Symmetry sectors of spinless fermions on a graph of five sites and seven bonds

The bonds ⟨ij⟩ are 1–2, 1–3, 1–4, 2–5, 3–4, 3–5, 4–5. N fermions have H = Σ [V nᵢnⱼ − t(cᵢ†cⱼ + cⱼ†cᵢ)]. Enclose the lowest eigenvalue E₀, and find its symmetry, for
  (a) N = 2; t = −1 on 1–2, 2–5, 3–4 and 2 elsewhere; V = 4 on 1–2, 2–5 and 6 elsewhere
  (b) N = 2; t = −1 on 3–4, 3 on 1–2, 2–5 and 2 elsewhere; V = 2 on 1–2, 2–5, 3–4 and 4 elsewhere
  (c) N = 2; t = −1; V = −4
  (d) N = 2; t = 1; V = −2

Bounds are rounded outwards (lower ones down, upper ones up).

(a) Label each site by its occupation, and order the creation operators by site. A symmetry relabels them, and reordering gives a sign. Split the 10 states by their signs under the site swap (1 5)(3 4) and the site swap (1 5). In a sector, the amplitudes of a few configurations fix the rest, and each row below gives Hψ at one of them.

Sector (+ +), on 11000, 10100, 01100: [[4, 0, 4], [0, 7, 1], [4, 2, 1]]. Its characteristic polynomial is x³ − 12x² + 21x + 92. At x = −1.93 − u, it is −(u³ + 17.79u² + 78.4947u + 0.417…), which has no zero for u ≥ 0, and at x = −1.92 it has the other sign, about 0.37. So the lowest root lies between −1.93 and −1.92.

Sector (+ −), on 10100: one level, 5.

Sector (− +), on 10100, 01100, 00110: [[5, 1, 2], [2, −1, 0], [8, 0, 6]]. Its polynomial is x³ − 10x² + x + 26. At x = −1.47 − u, it is −(u³ + 14.41u² + 36.8827u + 0.255…), and at x = −1.46 it is about 0.11. So the lowest root lies between −1.47 and −1.46.

Sector (− −), on 11000, 10100, 10001: [[4, 0, 1], [0, 7, −2], [2, −8, 0]]. Its polynomial is x³ − 11x² + 10x + 78. At x = −2.09 − u, it is −(u³ + 17.27u² + 69.0843u + 0.0784…), and at x = −2.08 it is about 0.61. So the lowest root lies between −2.09 and −2.08.

So −2.09 ≤ E₀ ≤ −2.08, in sector (− −). Every level of the other sectors is at least 0.15 higher. A bound from the fully symmetric sector alone would have been false.

(b) Split the 10 states by their signs under the site swap (1 5)(3 4) and the site swap (1 5).

Sector (+ +), on 11000, 10100, 01100: [[2, 0, 4], [0, 5, −3], [4, −6, 1]]. Its polynomial is x³ − 8x² − 17x + 106. At x = −3.81 − u, it is −(u³ + 19.43u² + 87.5083u + 0.665…), and at x = −3.8 it is 0.208. So the lowest root lies between −3.81 and −3.8.

Sector (+ −), on 10100: one level, 3.

Sector (− +), on 10100, 01100, 00110: [[3, −3, 2], [−6, −1, 0], [8, 0, 2]]. Its polynomial is x³ − 4x² − 33x + 26. At x = −4.54 − u, it is −(u³ + 17.62u² + 65.1548u + 0.203…), and at x = −4.53 it is about 0.45. So the lowest root lies between −4.54 and −4.53.

Sector (− −), on 11000, 10100, 10001: [[2, 0, −3], [0, 5, −2], [−6, −8, 0]]. Its polynomial is x³ − 7x² − 24x + 122. At x = −4.48 − u, it is −(u³ + 20.44u² + 98.9312u + 0.888…), and at x = −4.47 it is about 0.099. So the lowest root lies between −4.48 and −4.47.

So −4.54 ≤ E₀ ≤ −4.53, in sector (− +). Every level of the other sectors is at least 0.05 higher. A bound from the fully symmetric sector alone would have been false.

(c) Split the 10 states by their signs under the site swap (1 5)(3 4) and the site swap (1 5).

Sector (+ +), on 11000, 10100, 01100: [[−4, 0, −2], [0, −3, 1], [−2, 2, 1]]. Each diagonal entry, less the sizes of the rest of its row, gives the start of a Gershgorin disc: −6, −4, −3. So no level is below −6.

Sector (+ −), on 10100: one level, −5.

Sector (− +), on 10100, 01100, 00110: [[−5, 1, −1], [2, −1, 0], [−4, 0, −4]]. Its polynomial is x³ + 10x² + 23x + 8. At x = −6.79 − u, it is −(u³ + 10.37u² + 25.5123u + 0.175…), and at x = −6.78 it is about 0.078. So the lowest root lies between −6.79 and −6.78.

Sector (− −), on 11000, 10100, 10001: [[−4, 0, 1], [0, −3, 1], [2, 4, 0]]. Gershgorin's discs start at −5, −4, −6. So no level is below −6.

So −6.79 ≤ E₀ ≤ −6.78, in sector (− +). Every level of the other sectors is at least 0.78 higher. A bound from the fully symmetric sector alone would have been false.

(d) Split the 10 states by their signs under the site swap (1 5)(3 4) and the site swap (1 5).

Sector (+ +), on 11000, 10100, 01100: [[−2, 0, 2], [0, −3, −1], [2, −2, −1]]. Its polynomial is x³ + 6x² + 5x − 10. At x = −4.3 − u, it is −(u³ + 6.9u² + 8.87u + 0.067), and at x = −4.29 it is about 0.021. So the lowest root lies between −4.3 and −4.29.

Sector (+ −), on 10100: one level, −1.

Sector (− +), on 10100, 01100, 00110: [[−1, −1, 1], [−2, 1, 0], [4, 0, −2]]. Its polynomial is x³ + 2x² − 7x − 2 = (x − 2)(x² + 4x + 1). The lowest root is −2 − √3 ≈ −3.7321.

Sector (− −), on 11000, 10100, 10001: [[−2, 0, −1], [0, −3, −1], [−2, −4, 0]]. Its polynomial is x³ + 5x² − 14. At x = −4.22 − u, it is −(u³ + 7.66u² + 11.2252u + 0.109…), and at x = −4.21 it is about 0.0020. So the lowest root lies between −4.22 and −4.21.

So −4.3 ≤ E₀ ≤ −4.29, in sector (+ +). Every level of the other sectors is at least 0.07 higher.